Eight pairs in 16 evenly spaced levels, with constant pairing

A grain has 16 twofold levels at ε₁, …, ε₁₆ = 0, 1, …, 15. With b_i† creating a pair in level i and n_i = b_i†b_i = 0 or 1, H = Σ 2ε_i n_i − Σ G_ij b_i†b_j, where G_ij = 0.3 for all i and j. Bound the lowest energy E of 16 electrons that are all paired (12,870 states).

Bounds are rounded outwards (lower ones down, upper ones up). Gaps come from the printed numbers.

The best single filling of eight levels gives E ≤ 56 − 2.4 = 53.6. Second-order perturbation theory lowers that by 0.3²/2 + 0.3²/4 + 0.3²/4 + 0.3²/6 + … (64 terms) ≈ 0.477, to 53.123, which the bounds below show to be over E. ⟨H⟩ is linear in the positive matrix P_ij = ⟨b_i†b_j⟩ of trace 8, and a single pair's energies are ≥ −0.54, 1.59, 3.63, 5.66, …, so E ≥ 8·(−0.54) = −4.32. Yang's cap of 8·9/16 = 9/2 on P's eigenvalues gives E ≥ (9/2)·(−0.54) + (7/2)·1.59 ≥ 3.13.

Projected BCS gives E ≤ 52.831 and diagonalization gives E ≤ 52.782, a gain of 0.818 on the single filling, and gaps are shares of that. Minimizing ⟨H⟩ under more and more conditions that every state obeys (⪰ 0 marks a Gram matrix) gives lower bounds:
(1) P ⪰ 0, ⟨n_i⟩ ≤ 1 and Σ⟨n_i⟩ = 8 (136 moments, 50 ms): E ≥ 31.353, gap 2620%. This optimum has |P(1,2)| = 1.00, above √((1 − ⟨n₁⟩)(1 − ⟨n₂⟩)) = √((1 − 1.00)(1 − 1.00)), which (2) forbids.
(2) Holes, ⟨b_i b_j†⟩ ⪰ 0 (136 moments, 50 ms): E ≥ 52.714, gap 8.3%.
(3) Positive density matrices for all 120 sets of two levels (256 moments, 0.3 s): E ≥ 52.714, no gain to these digits.
(4) ⟨n_i n_j⟩ ⪰ 0 and Σ_j ⟨n_i n_j⟩ = 8⟨n_i⟩ (256 moments, 0.4 s): E ≥ 52.748, gap 4.2%.
(5) The 32 matrices ⟨m b_i†b_j + (1 − m) b_j b_i†⟩ ⪰ 0, with m = n_k or 1 − n_k and i, j ≠ k (256 moments, 0.7 s): E ≥ 52.748, no gain to these digits.
(6) Both halves of (5) separately, with Σ_(k≠i,j) ⟨n_k b_i†b_j⟩ = 7 P_ij for i ≠ j (1,936 moments, 4 s): E ≥ 52.757, gap 3.1%.
At (5), dropping (2) gives 52.718, (3) gives 52.714 and (4) gives 52.723.

Some of the moments at some of these optima (uncertified), beside the trial states':
optimum | (1) | (2) | (4) | (6) | projected BCS | diagonalization
⟨n₁⟩ | 1.00 | 1.00 | 1.00 | 1.00 | 1.00 | 1.00
⟨n₅⟩ | 1.00 | 0.98 | 0.99 | 0.99 | 0.99 | 0.99
⟨n₆⟩ | 1.00 | 0.97 | 0.98 | 0.98 | 0.98 | 0.98
⟨n₇⟩ | 1.00 | 0.94 | 0.96 | 0.96 | 0.96 | 0.96
⟨n₈⟩ | 0.43 | 0.86 | 0.89 | 0.89 | 0.92 | 0.90
⟨n₉⟩ | 0.20 | 0.14 | 0.11 | 0.11 | 0.08 | 0.10
⟨n₁₀⟩ | 0.12 | 0.06 | 0.04 | 0.04 | 0.04 | 0.04
⟨n₁₁⟩ | 0.08 | 0.03 | 0.02 | 0.02 | 0.02 | 0.02
⟨n₁₂⟩ | 0.05 | 0.02 | 0.01 | 0.01 | 0.01 | 0.01
⟨n₁₆⟩ | 0.02 | 0.005 | 0.004 | 0.004 | 0.004 | 0.004
P(8,1) | 0.66 | 0.02 | 0.02 | 0.02 | 0.02 | 0.02
P(8,7) | 0.66 | 0.09 | 0.06 | 0.06 | 0.05 | 0.06
P(8,9) | 0.30 | 0.29 | 0.27 | 0.25 | 0.19 | 0.23
P(8,10) | 0.23 | 0.17 | 0.14 | 0.14 | 0.13 | 0.13
P(8,16) | 0.09 | 0.04 | 0.03 | 0.04 | 0.04 | 0.04
P's top eigenvalue | 8.00 | 1.37 | 1.29 | 1.29 | 1.24 | 1.26

So E is 52.757 to 52.782, with the lower bound from step (6), whose own certificate isn't printed. Other sectors are bounded by separate runs of step (6) and of the trial states. With levels 8 and 9 blocked by single electrons (energy 7 + 8) and seven pairs in the rest, the total is 54.527 to 54.531. Breaking that pair changes the energy by 1.745 to 1.774, against 1 without interaction. With levels 7 and 9 blocked by single electrons (energy 6 + 8) and seven pairs in the rest, the total is 55.490 to 55.495. Breaking that pair changes the energy by 2.708 to 2.738, against 2 without interaction.